Temple and Lehmann bounds for a potential that changes its power in the s wave

In the continuum in three dimensions, H = −∇² + V(r) (ħ = 1, mass ½), with V(r) = 4r arctan(r). Bound the lowest level E with ℓ = 0, using N-term polynomials in r times r e^(−1.5r) or in r² times r e^(−0.8r²) as reduced radial functions. Errors are relative to the kinetic energy.

Bounds are rounded outwards (lower ones down, upper ones up), and Temple's parameter ρ is rounded down. Errors and the gap come from the printed numbers.

Temple's bound, E ≥ ⟨H⟩ − σ²/(ρ − ⟨H⟩) with σ² = ⟨H²⟩ − ⟨H⟩², follows from (H − E)(H − ρ) ≥ 0. It needs a ρ above ⟨H⟩ and no higher than the rest of this sector's spectrum. Interval arithmetic shows V ≥ 21.2879 − 0.00142956/sinh²(0.38r) − 21.105504 sech²(0.38r). That Pöschl–Teller potential, a constant plus α²s(s − 1)/sinh²(αr) − α²b(b + 1) sech²(αr) with α = 0.38, s = 0.99 and b = 11.6, adds −α²(b − s − 2n)² to that constant for n nodes. It therefore has its second level at 21.2879 − (0.38·8.61)² ≈ 10.583, so take ρ = 10.5. For reference, node counting gives 5.16241358 < E < 5.16241359, with a kinetic energy near 2.29. The tables give the N-term Ritz upper bound, that state's variance and Temple bound, and Lehmann's lower bound. Brackets give errors from the middle of the node count's interval.

For u = r e^(−1.5r), Hu/u = 3/r − 2.25 + 4r arctan(r). ⟨1/r⟩ = 3/2 = 1.5 and ⟨r arctan(r)⟩ ≈ 0.859316, so ⟨H⟩ ≈ 5.68726. The square is 9/r² − 13.5/r + 5.0625 + 16r² arctan²(r) + 24 arctan(r) − 18r arctan(r), so ⟨H²⟩ ≈ 40.5000 − 20.2500 + 5.0625 + 20.9670 + 17.1795 − 15.4677 ≈ 47.991 and σ² ≈ 15.646. Temple subtracts 15.646/4.8127 ≈ 3.251.
With u normalized and ru added, the matrices of 1, H and H² are S ≈ [[1, 1], [1, 1.33333]], H ≈ [[5.68726, 5.92159], [5.92159, 10.3786]] and G ≈ [[47.9913, 34.2056], [34.2056, 104.037]]. From the unrounded entries, Ritz's equation is λ² − 18.3554λ + 71.8824 ≈ 0. Lehmann's bound, the best Temple bound in the span, is the root below ρ of det(G − ρH − λ(H − ρS)), here λ² − 53.7476λ + 205.051 ≈ 0.
N | Ritz | its σ² | its Temple bound | Lehmann
1 | 5.69 (23%) | 15.65 | 2.43 (119%) | 2.43 (119%)
2 | 5.67 (22%) | 19.35 | 1.66 (153%) | 4.13 (45%)
3 | 5.35 (8.2%) | 3.68 | 4.63 (23%) | 5.04 (5.3%)
4 | 5.190 (1.2%) | 1.19 | 4.96 (8.8%) | 5.100 (2.7%)
6 | 5.176 (0.59%) | 1.17 | 4.95 (9.3%) | 5.144 (0.80%)
8 | 5.16311 (0.030%) | 0.0421 | 5.1552 (0.32%) | 5.1597 (0.12%)
At N = 8 (1.6 s), the Ritz state's innermost 1% of probability carries 44% of σ², and its outermost 1% carries 41%.

For u = r e^(−0.8r²), Hu/u = 4.8 − 2.56r² + 4r arctan(r). ⟨r²⟩ = 15/16 = 0.9375 and ⟨r arctan(r)⟩ ≈ 0.69335143, so ⟨H⟩ ≈ 5.1734057. The square is 23.04 − 24.576r² + 6.5536r⁴ + 16r² arctan²(r) + 38.4r arctan(r) − 20.48r³ arctan(r), so ⟨H²⟩ ≈ 23.040000 − 23.040000 + 9.600000 + 11.048830 + 26.624695 − 20.416897 ≈ 26.856628 and σ² ≈ 0.092501. Temple subtracts 0.092501/5.3266 ≈ 0.01737.
Adding r²u gives S ≈ [[1, 0.9375], [0.9375, 1.46484]], H ≈ [[5.17341, 4.73768], [4.73768, 10.706]] and G ≈ [[26.8566, 23.5219], [23.5219, 90.3354]]. From the unrounded entries, Ritz's equation is λ² − 16.04448λ + 56.21892 ≈ 0. Lehmann's is λ² − 18.62985λ + 69.48064 ≈ 0.
N | Ritz | its σ² | its Temple bound | Lehmann
1 | 5.17341 (0.48%) | 0.09250 | 5.1560 (0.28%) | 5.1560 (0.28%)
2 | 5.16963 (0.32%) | 0.0814 | 5.1543 (0.35%) | 5.1571 (0.23%)
3 | 5.162503 (0.0039%) | 0.00214 | 5.16210 (0.014%) | 5.16212 (0.013%)
4 | 5.162486 (0.0032%) | 0.00167 | 5.16217 (0.011%) | 5.16219 (0.0098%)
6 | 5.1624160 (0.00011%) | 0.0000855 | 5.162399 (0.00064%) | 5.162400 (0.00059%)
8 | 5.16241375 (7.2×10⁻⁶%) | 8.29×10⁻⁶ | 5.1624121 (0.000065%) | 5.1624122 (0.000060%)
At N = 8 (1.8 s), the Ritz state's innermost 1% of probability carries 11% of σ², and its outermost 1% carries 24%.

With ρ = 10.5, the tables give at best 5.1624122 ≤ E ≤ 5.16241375, a gap of 0.000068%.